Anticommutators of three-fermion operators for the Hubbard model on an infinite chain of linked triangles

The number of electrons is free. h is the hopping below for each spin, plus U(n↑ − ½)(n↓ − ½) on each site of one cell. H is the sum of h over all shifts of the site numbers by multiples of 3. Enclose the ground-state energy per cell, e₀, for
  (a) the hopping (−c₁†c₂ − c₁†c₃ − c₂†c₃ − 2c₃†c₄ + h.c.), with U = 24, 32, 32 site by site
  (b) the hopping (−2c₁†c₂ − c₁†c₃ − 2c₂†c₃ − c₃†c₄ + h.c.), with U = 24, 8, 24 site by site
  (c) the hopping (−4c₁†c₂ − 3c₁†c₃ − 2c₂†c₃ − 3c₃†c₄ + h.c.), with U = 8
  (d) the hopping (−c₁†c₂ − c₁†c₃ − 4c₂†c₃ − 3c₃†c₄ + h.c.), with U = 32

Bounds are rounded outwards (lower ones down, upper ones up). Percentages come from the rounded numbers as printed.

(a) For the annihilator χ of one site and spin, let ζ = 2n − 1 for the opposite spin there. Let η be (U/8)ζχ plus each neighbour's annihilator times a share of that bond's hopping. Then η†η + ηη† is the number r², the sum of the squared coefficients. With A = rχ + η and B = rχ − η, A†A + BB† = 2r(r + K), where K is the site's shares of the bonds plus half its interaction. So K ≥ −r. Take, for one translate of each site,
  at c₄, η = 3ζc₄ − c₃ − (1/2)c₅ − (1/2)c₆, r² = 9 + 1 + 1/4 + 1/4 = 21/2
  at c₂, η = 4ζc₂ − (1/2)c₁ − (1/2)c₃, r² = 16 + 1/4 + 1/4 = 33/2
  at c₃, η = 4ζc₃ − (1/2)c₁ − (1/2)c₂ − c₄, r² = 16 + 1/4 + 1/4 + 1 = 35/2
Each bond's two shares add up to its hopping, so H is the sum of the K over sites and spins, and e₀ ≥ −2(√42/2 + √66/2 + √70/2) = −√42 − √66 − √70 ≥ −22.9714.

For an upper bound, use a product of dimers, between which hopping has mean 0. A dimer with hopping t and repulsions U and U′ has the ground-state energy −√(4t² + (U + U′)²/16), and a lone electron has −U/4. Take the dimer 3–4 in every cell, and one electron on each remaining site. Then e₀ ≤ −√(16 + 196) − 8 = −8 − 2√53 ≤ −22.5602.

Hence −22.9714 ≤ e₀ ≤ −22.5602, a gap of 73% of the trial energy's depth below the level of separate atoms (at −22).

(b) Take, for one translate of each site,
  at c₄, η = 3ζc₄ − (1/2)c₃ − (3/2)c₅ − (1/2)c₆, r² = 9 + 1/4 + 9/4 + 1/4 = 47/4
  at c₂, η = ζc₂ − (1/2)c₁ − (1/2)c₃, r² = 1 + 1/4 + 1/4 = 3/2
  at c₃, η = 3ζc₃ − (1/2)c₁ − (3/2)c₂ − (1/2)c₄, r² = 9 + 1/4 + 9/4 + 1/4 = 47/4
So e₀ ≥ −2(√47/2 + √6/2 + √47/2) = −√6 − 2√47 ≥ −16.1608.

Take the dimers 2–3, 4–5 and 6–7, repeated every six sites. Averaging over two cells, e₀ ≤ (−√(16 + 64) − √(16 + 64) − √(4 + 144))/2 = −4√5 − √37 ≤ −15.0270.

Hence −16.1608 ≤ e₀ ≤ −15.0270, a gap of 110% of the trial energy's depth below the level of separate atoms (at −14).

(c) Take, for one translate of each site,
  at c₄, η = ζc₄ − 2c₃ − (5/2)c₅ − 2c₆, r² = 1 + 4 + 25/4 + 4 = 61/4
  at c₂, η = ζc₂ − (3/2)c₁ − c₃, r² = 1 + 9/4 + 1 = 17/4
  at c₃, η = ζc₃ − c₁ − c₂ − c₄, r² = 1 + 1 + 1 + 1 = 4
So e₀ ≥ −2(√61/2 + √17/2 + 2) = −4 − √17 − √61 ≥ −15.9334.

Take the dimer 1–2 in every cell, and one electron on each remaining site. Then e₀ ≤ −√(64 + 16) − 2 = −2 − 4√5 ≤ −10.9442.

Hence −15.9334 ≤ e₀ ≤ −10.9442, a gap of 101% of the trial energy's depth below the level of separate atoms (at −6).

(d) Take, for one translate of each site,
  at c₄, η = 4ζc₄ − (3/2)c₃ − (1/2)c₅ − (1/2)c₆, r² = 16 + 9/4 + 1/4 + 1/4 = 75/4
  at c₂, η = 4ζc₂ − (1/2)c₁ − 2c₃, r² = 16 + 1/4 + 4 = 81/4
  at c₃, η = 4ζc₃ − (1/2)c₁ − 2c₂ − (3/2)c₄, r² = 16 + 1/4 + 4 + 9/4 = 45/2
So e₀ ≥ −2(5√3/2 + 9/2 + 3√10/2) = −9 − 5√3 − 3√10 ≥ −27.1471.

Take the dimer 2–3 in every cell, and one electron on each remaining site. Then e₀ ≤ −√(64 + 256) − 8 = −8 − 8√5 ≤ −25.8885.

Hence −27.1471 ≤ e₀ ≤ −25.8885, a gap of 67% of the trial energy's depth below the level of separate atoms (at −24).